Extinction rate of a population with infection, one-way infection, drift and coalescence

Each site of an infinite chain is empty (0) or holds a particle (1). Strings of adjacent sites change as follows:
1 → 0 at rate 1
10 → 11 and 01 → 11 at rate 0.5 each
10 → 11 at rate 0.25
01 → 10 at rate 0.25
11 → 10 and 11 → 01 at rate 0.75 each
Bound the gap α above the empty state: the supremum of the rates at which the mean particle number decays exponentially from every finite start.

Bounds are rounded outwards (lower ones down, upper ones up). The percentage width comes from the printed bounds.

Let [w] count the occurrences of a pattern w, with * for any site, and let a prime denote the expected rate of change. Empty sites can be eliminated, as in [10] = [1] − [11]. Then
[1]′ = 0.25[1] − 2.75[11]
[11]′ = 1.25[1] − 5[11] + 1.5[1*1] − 2.75[111]
[1*1]′ = 1.5[11] − 2.5[1*1] − 2.75[111] + 1.5[1**1] − 1.5[1*11] − 1.25[11*1]
[111]′ = 1.25[11] + 1.25[1*1] − 8.75[111] + 0.75[1*11] + 0.75[11*1] − 2.75[1111]

Lower bounds. These equations need not close. It is enough to find a combination F, at least a multiple of the particle number, with F′ ≤ −γF in every finite configuration; then α ≥ γ.
- F = [1] has F′ = 0.25[1] − 2.75[11]. On the configurations 1, 11, 101, 111, 1001, 1011, 1101, 1111, −F′/F is −0.25, 1.13, −0.25, 1.58, −0.25, 0.67, 0.67, 1.81. In general −F′ + 0.25F = 2.75[11] ≥ 0, which does not show decay.
- F = 50[1] − 23[11] = 27[1] + 23[01] has F′ = −16.25[1] − 22.5[11] − 34.5[1*1] + 63.25[111]. On the configurations 1, 11, 101, 111, 1001, 1011, 1101, 1111, −F′/F is 0.33, 0.71, 0.67, 0.63, 0.33, 0.83, 0.83, 0.57. In general −F′ − 0.32F = 0.25[1] + 1.11[11] + 28.75[011] + 34.5[101] ≥ 0, so α ≥ 0.32.
- F = 50[1] − 30[11] − 8[1*1] + 11[111] = 23[1] + 16[01] + 8[001] + 3[010] has F′ = −25[1] + 14.25[11] − 11.25[1*1] + 8.25[111] − 12[1**1] + 20.25[1*11] + 18.25[11*1] − 30.25[1111]. On the configurations 1, 11, 101, 111, 1001, 1011, 1101, 1111, −F′/F is 0.50, 0.51, 0.67, 0.53, 0.62, 0.57, 0.59, 0.58. In general −F′ − 0.5F = 0.75[11] + 0.75[101] + 1.5[111] + 6.25[0101] + 12[1001] + 8.25[1010] + 3.75[1111] ≥ 0, so α ≥ 0.5.

Upper bounds. Ending the process once its particles span more than 3 sites only speeds the decay. The shapes 1, 11, 101, 111 then have the generator G = [[−2.25,1.25,0,0], [3.5,−5,0.25,1.25], [2,0.25,−5,1.25], [0,3.5,2.5,−7.5]]. The vector f = (33, 38, 27, 30) has −Gf = (26.75, 30.25, 22, 24.5) ≤ 0.817f, so α ≤ 0.817. Widths 2, 4, 6, 9, 12 with f optimized give 1.13, 0.676, 0.579, 0.5447, 0.5389 (the last in 4 s).

An F with F′ ≥ −γF likewise gives α ≤ γ. Linear programs over the patterns up to each length, verified in integers, give:
length | α ≥ | α ≤ | seconds
1 | fails (≈ −0.25) | 2.50 | 0.2
2 | 0.330 | 1.16 | 0.2
3 | 0.508 | 0.752 | 0.2
4 | 0.5321 | 0.627 | 0.2
5 | 0.5364 | 0.581 | 0.3
6 | 0.5373 | 0.560 | 0.5
8 | 0.5376 | 0.5440 | 6

So 0.5376 ≤ α ≤ 0.5389, a width of 0.24% of the upper bound. Of the lengths tried, 2 is the first to prove exponential extinction.